Contact forces on a line: energy bounds for AAAAABB with masses 3 : 2

Particles on a continuous line, at zero total momentum, have H = Σpᵢ²/2mᵢ − Σgᵢⱼ δ(xᵢ − xⱼ), with ħ = 1, masses m_A = 3 and m_B = 2, and couplings g_AA = 1, g_AB = 3 and g_BB = 1. Like particles are bosons. Bound the bottom E of the spectrum of AAAAABB, and test its stability.

Bounds given as decimals are rounded outwards (lower ones down, upper ones up), and decimal values of ε down. Percentages come from the printed numbers.

Pairs. If the kinetic energy is shared out as Σaᵢⱼpᵢⱼ², with pᵢⱼ conjugate to xᵢ − xⱼ, each attractive pair contributes at least −g²/4a. With μ the reduced mass, the naive a = 1/(12μ) drops the pairs' overall motion, and Hall and Post's a = (mᵢ + mⱼ)/(2μΣm) does not. Their optimized version also mixes spectators' momenta into each pᵢⱼ (particles are numbered alphabetically). Percentages are gaps to the best upper bound, relative to its size.
The attractive pairs AA, AB and BB get a = (1/18, 5/72, 1/12) and E ≥ 10 × (−9/2) + 10 × (−162/5) − 3 = −372 (160%), or a = (2/19, 25/228, 2/19) and E ≥ 10 × (−19/8) + 10 × (−513/25) − 19/8 = −9253/40 (62%). With p₁₂ = (p₁ − p₂)/2, p₁₆ = (p₁ − p₆)/2 − (1/26)(p₂ + p₃ + p₄ + p₅) + (1/52)p₇ and p₆₇ = (p₆ − p₇)/2, the shares can be a = (0.056710, 0.16516, 0.054704), rounded down, and E ≥ −184.9 (29%).

Orderings. Cut space into the orderings of the particles, and split each contact's g into shares y and y′ for the two orderings that meet there. In one ordering, give the particles numbers u that step up by y from left to right. Completing the squares |∂ᵢΨ + 2mᵢuᵢΨ|², with Σmu shifted to 0, absorbs those shares and leaves the energy ε = −2[Σmu² − (Σmu)²/Σm], so E ≥ min ε. One choice is y = g/2. Another is Barta's, 2mᵢuᵢ = −∂ᵢ ln ψ for ψ = exp(−Σκᵢⱼ|xᵢ − xⱼ|) with κ = μg, and then ε is ψ's local energy. Mirror images are counted together.
Here κ = 3/2 (AA), 18/5 (AB) and 1 (BB).
ordering | ε for y = g/2 | 2mu from ψ | its ε
AAAAABB | −1202/19 | −66/5, −51/5, −36/5, −21/5, −6/5, 17, 19 | −2207/10
AAAABAB | −2847/19 | −66/5, −51/5, −36/5, −21/5, 49/5, 6, 19 | −8911/50
AAAABBA | −2126/19 | −66/5, −51/5, −36/5, −21/5, 49/5, 59/5, 66/5 | −7291/50
AAABAAB | −3068/19 | −66/5, −51/5, −36/5, 13/5, 3, 6, 19 | −7723/50
AAABABA | −4602/19 | −66/5, −51/5, −36/5, 13/5, 3, 59/5, 66/5 | −6103/50
AAABBAA | −2588/19 | −66/5, −51/5, −36/5, 13/5, 23/5, 51/5, 66/5 | −5419/50
AABAAAB | −2873/19 | −66/5, −51/5, −23/5, 0, 3, 6, 19 | −7471/50
AABAABA | −4238/19 | −66/5, −51/5, −23/5, 0, 3, 59/5, 66/5 | −5851/50
AABABAA | −273 | −66/5, −51/5, −23/5, 0, 23/5, 51/5, 66/5 | −5167/50
ABAAAAB | −2262/19 | −66/5, −59/5, −3, 0, 3, 6, 19 | −1631/10
ABAAABA | −182 | −66/5, −59/5, −3, 0, 3, 59/5, 66/5 | −1307/10
BAAAAAB | −65 | −19, −6, −3, 0, 3, 6, 19 | −391/2
Halving is limited by AABABAA, where u = (0, 1/2, 2, 7/2, 5, 13/2, 7) and E ≥ −2[1477/4 − (133/2)²/19] = −273 (91%). Barta's choice is limited by AAAAABB, and gives E ≥ −2207/10 (54%).

Best shares. Maximizing min ε, with y + y′ ≥ g at each contact, is a convex problem, whose solution is rounded here. The last column compares its multipliers with the orderings' probabilities in the best one-term trial state, each rounded so that they add up to 1.
ordering | y | ε | probability
AAAAABB | 0.5, 0.5, 0.5, 0.5, 3.27, 0.5 | −144.6 | 0.082 / 0.061
AAAABAB | 0.5, 0.5, 0.5, 2.38, −0.27, 2.58 | −144.6 | 0.092 / 0.078
AAAABBA | 0.5, 0.5, 0.5, 2.62, 0.5, 0.42 | −144.6 | 0.088 / 0.088
AAABAAB | 0.5, 0.5, 1.55, 0.62, 0.5, 2.73 | −144.6 | 0.099 / 0.091
AAABABA | 0.5, 0.5, 1.73, 0.38, 1.83, 0.27 | −144.6 | 0.095 / 0.104
AAABBAA | 0.5, 0.5, 1.91, 0.5, 1.17, 0.5 | −144.7 | 0.091 / 0.104
AABAAAB | 0.5, 0.75, 1.45, 0.5, 0.5, 2.83 | −144.3 | 0.102 / 0.101
AABAABA | 0.5, 0.89, 1.27, 0.5, 1.99, 0.17 | −145.0 | 0.100 / 0.114
AABABAA | 0.5, 1.01, 1.09, 1.09, 1.01, 0.5 | −143.6 | 0.048 / 0.057
ABAAAAB | −0.02, 2.25, 0.5, 0.5, 0.5, 2.92 | −144.6 | 0.102 / 0.101
ABAAABA | 0.08, 2.11, 0.5, 0.5, 2.11, 0.08 | −144.4 | 0.052 / 0.057
BAAAAAB | 3.02, 0.5, 0.5, 0.5, 0.5, 3.02 | −144.3 | 0.049 / 0.044
So E ≥ −145.0, and with six decimals in y, E ≥ −144.5 (1.0%, 0.1 s).

Upper bounds. The state exp(−Σ c × gap between neighbours) is continuous if each rate c depends only on the two groups that the gap separates, and an ordering then has weight Π1/c, as does its mirror image.
Barta's ψ has c = 66/5 (A|AAAABB), 19 (B|AAAAAB), 117/5 (AA|AAABB), 25 (AB|AAAAB), 36 (BB|AAAAA), 153/5 (AAA|AABB), 28 (AAB|AAAB) and 174/5 (ABB|AAAA), and the weighted mean of its ε gives E ≤ −140.2. Rates (15, 17, 25, 25, 32, 32, 29, 34) give −142.4, and a sum of six such terms gives −143.0 (4.1 s).

Result. The same method bounds the fragments, whose energies are the break-up thresholds. For the whole cluster, −144.5 ≤ E ≤ −143.0. The thresholds obey E(AAAABB) ≥ −99.2, E(AAAAAB) ≥ −71.1, E(AAABB) + E(AA) ≥ −63.5 and E(AAAAB) + E(AB) ≥ −52.2, and the rest are no lower than the last, so AAAAABB is stable by at least 43.